Exactly solvable pieces for the spin-1/2 Heisenberg model on the bilayer triangular lattice, J = (1, 1)

Spins 1/2 sit on the infinite bilayer triangular lattice. Its 2D cell has two sites (A1, A2), and A1(1,0) is A1 shifted by (1,0) cells. Each cell's seven bonds form two symmetry classes:
class 1, J₁ = 1: A1–A1(1,0), A1–A1(0,1), A1–A1(1,−1), A2–A2(1,0), A2–A2(0,1), A2–A2(1,−1) (in a layer, making separate nets)
class 2, J₂ = 1: A1–A2 (rungs, making dimers)
H = Σ J Sᵢ·Sⱼ counts each bond once, with ħ = 1. Bound the ground-state energy per site, e.

Decimal bounds are rounded outwards (lower ones down, upper ones up). Gaps and percentages come from the printed numbers.

Let cₖ be the mean of ⟨S·S⟩ over class k. The classes have 3 and 1/2 bonds per site, so e = 3c₁ + (1/2)c₂. An operator inequality on a small piece, averaged over its symmetry copies, constrains c₁ and c₂ in any state. Minimizing e under such constraints gives a lower bound. A piece's sites are numbered as listed, and a sum of spins shares its letter with its quantum number.

Single bonds allow −3/4 ≤ c₁, c₂ ≤ 1/4, so e ≥ −21/8, with the optimum c = (−3/4, −3/4).

Stars.
(a) On the seven-arm star {A1, A2, A1(1,0), A1(−1,0), A1(0,1), A1(0,−1), A1(1,−1), A1(−1,1)}, K = S₂+…+S₈ and T = S₁+K give S₁·K = (1/2)T(T+1) − (1/2)K(K+1) − 3/8, with minimum −9/4 at (K, T) = (7/2, 3) (next −7/4 at (5/2, 2), then −5/4 at (3/2, 1)). Its bonds 1–3, 1–4, 1–5, 1–6, 1–7, 1–8 (class 1) and 1–2 (class 2) give 6c₁ + c₂ ≥ −9/4, which the last optimum's −21/4 violates.
By (a), e = (1/2)(6c₁ + c₂) ≥ −9/8, now at c = (−1/3, −1/4).

Simplices.
(b) On the triangle {A1, A1(1,0), A1(0,1)}, T = S₁+S₂+S₃ gives S₁·S₂ + S₁·S₃ + S₂·S₃ = (1/2)T(T+1) − 9/8, with minimum −3/4 at T = 1/2 (next 3/4 at 3/2). Its three bonds of class 1 give 3c₁ ≥ −3/4, which the last optimum's −1 violates.
They gain nothing, as c = (−1/4, −3/4) has the same energy and satisfies the earlier ones and the one inequality kept for these pieces.

Complete multipartite pieces.
(c) On the square {A1, A1(1,0), A1(0,1), A1(1,−1)} (opposite corners first), K = S₁+S₂, L = S₃+S₄ and T = K+L give K·L = (1/2)T(T+1) − (1/2)L(L+1) − (1/2)K(K+1), with minimum −2 at (K, L, T) = (1, 1, 0) (next −1 at (1, 1, 1)). Its four bonds of class 1 give 4c₁ ≥ −2, which the last optimum's −1 satisfies.
They gain nothing, as c = (−1/4, −3/4) still satisfies both inequalities kept for these pieces. The other is 2c₁ + 2c₂ ≥ −2, from equal weights on the square {A1, A2(1,0), A2, A1(1,0)} (opposite corners first).

Pieces with weighted inner bonds.
(d) On the 8-site piece {A1, A2, A1(1,0), A1(0,1), A1(−1,0), A1(−1,1), A1(0,−1), A1(1,−1)}, K = S₃+S₄, L = S₅+S₆, M = S₇+S₈, N = S₂+K+L+M and T = S₁+N give 2S₁·N + S₇·S₈ + S₅·S₆ + S₃·S₄ = T(T+1) − N(N+1) + (1/2)M(M+1) + (1/2)L(L+1) + (1/2)K(K+1) − 3, with minimum −15/4 at (K, L, M, N, T) = (0, 0, 0, 1/2, 0), (0, 0, 1, 3/2, 1), (0, 1, 1, 5/2, 2) and (1, 1, 1, 7/2, 3) (next −11/4), up to swapping like groups of sites. Its bonds 1–3, 1–4, 1–5, 1–6, 1–7, 1–8, 3–4, 5–6, 7–8 (class 1) and 1–2 (class 2), counted with their weights, give 15c₁ + 2c₂ ≥ −15/4, which the last optimum's −21/4 violates.
By c₂ ≥ −3/4 and (d), e = (1/10)c₂ + (1/5)(15c₁ + 2c₂) ≥ −3/40 − 3/4 = −33/40, now at c = (−3/20, −3/4).

Trial states give upper bounds.
Point the spins in a plane, with A1 at 0°, A2 at 180°, and turn them by 120° and 240° per cell along the two axes. Then c₁ = (1/4)cos 120° and c₂ = (1/4)cos 180°, so e ≤ −1/2 = −0.5.
Put A2 down and A1 up, reversing with each step along the second axis. Then 4 of 6 and 1 of 1 bonds are antiparallel, so c = (−1/12, −1/4) and e ≤ −3/8 = −0.375.
On each antiparallel bond, with i up and j down, now apply exp(−2iθ SˣᵢSʸⱼ), and write s = sin θ, u = cos θ. These gates commute, and a partner of spin S shortens a site's mean spin by u^(2S). Summing 2S over a site's partners gives m = 5. With g = uᵐ⁻¹, a gated bond's ⟨S·S⟩ is multiplied by gᵢgⱼ + s(gᵢ + gⱼ), and any other's by u^(2S) for each partner that its ends don't share:
  c₁ = (1/12)u⁶ − (1/6)u⁸ − (1/3)su⁴
  c₂ = −(1/4)u⁸ − (1/2)su⁴
At s = 0.27, c ≈ (−0.1341, −0.3007) and e ≤ −0.5526.
Or isolate the square {A1, A2(0,1), A2, A1(0,1)}, repeated by (1,0) and (1,−2). Rotation-averaged ground states make all other bonds vanish. On {A1, A2(0,1), A2, A1(0,1)}, the levels are those of (c). So e ≤ (−2)/4 = −1/2 = −0.5.

Each row keeps the pieces above it, except in the last column. Gaps run from the exact fractions above to the −0.5526 of the gated state, relative to its magnitude.
pieces added | inequalities kept for these pieces (the strongest for each left side) | e ≥ | gap | e ≥ from these and single bonds
single bonds | 4 | −2.6250 | 375% | −2.6250
stars | 5 | −1.1250 | 104% | −1.1250
simplices | 1 | −1.1250 | 104% | −1.1250
complete multipartite pieces | 2 | −1.1250 | 104% | −1.7500
pieces with weighted inner bonds | 10 | −0.8250 | 49% | −0.8250
The last column also rests on:
  for simplices, e = (1/2)c₂ + (3c₁) ≥ −3/8 − 3/4 = −9/8
  for complete multipartite pieces, e = (5/8)(4c₁) + (1/4)(2c₁ + 2c₂) ≥ −5/4 − 1/2 = −7/4
Of the inequalities kept in all rows together, 13 aren't printed above, as no bound in the table needs them.

So −0.8250 ≤ e ≤ −0.5526. The gated state leaves slack 0.4493 in c₂ ≥ −3/4 and 1.1371 in (d). Multiplied by 1/10 and 1/5, that is 16.5% and 83.5% of the gap of 0.2724. With e ≤ −0.5526, single bonds and the lettered inequalities force −0.250 ≤ c₁ ≤ −0.059.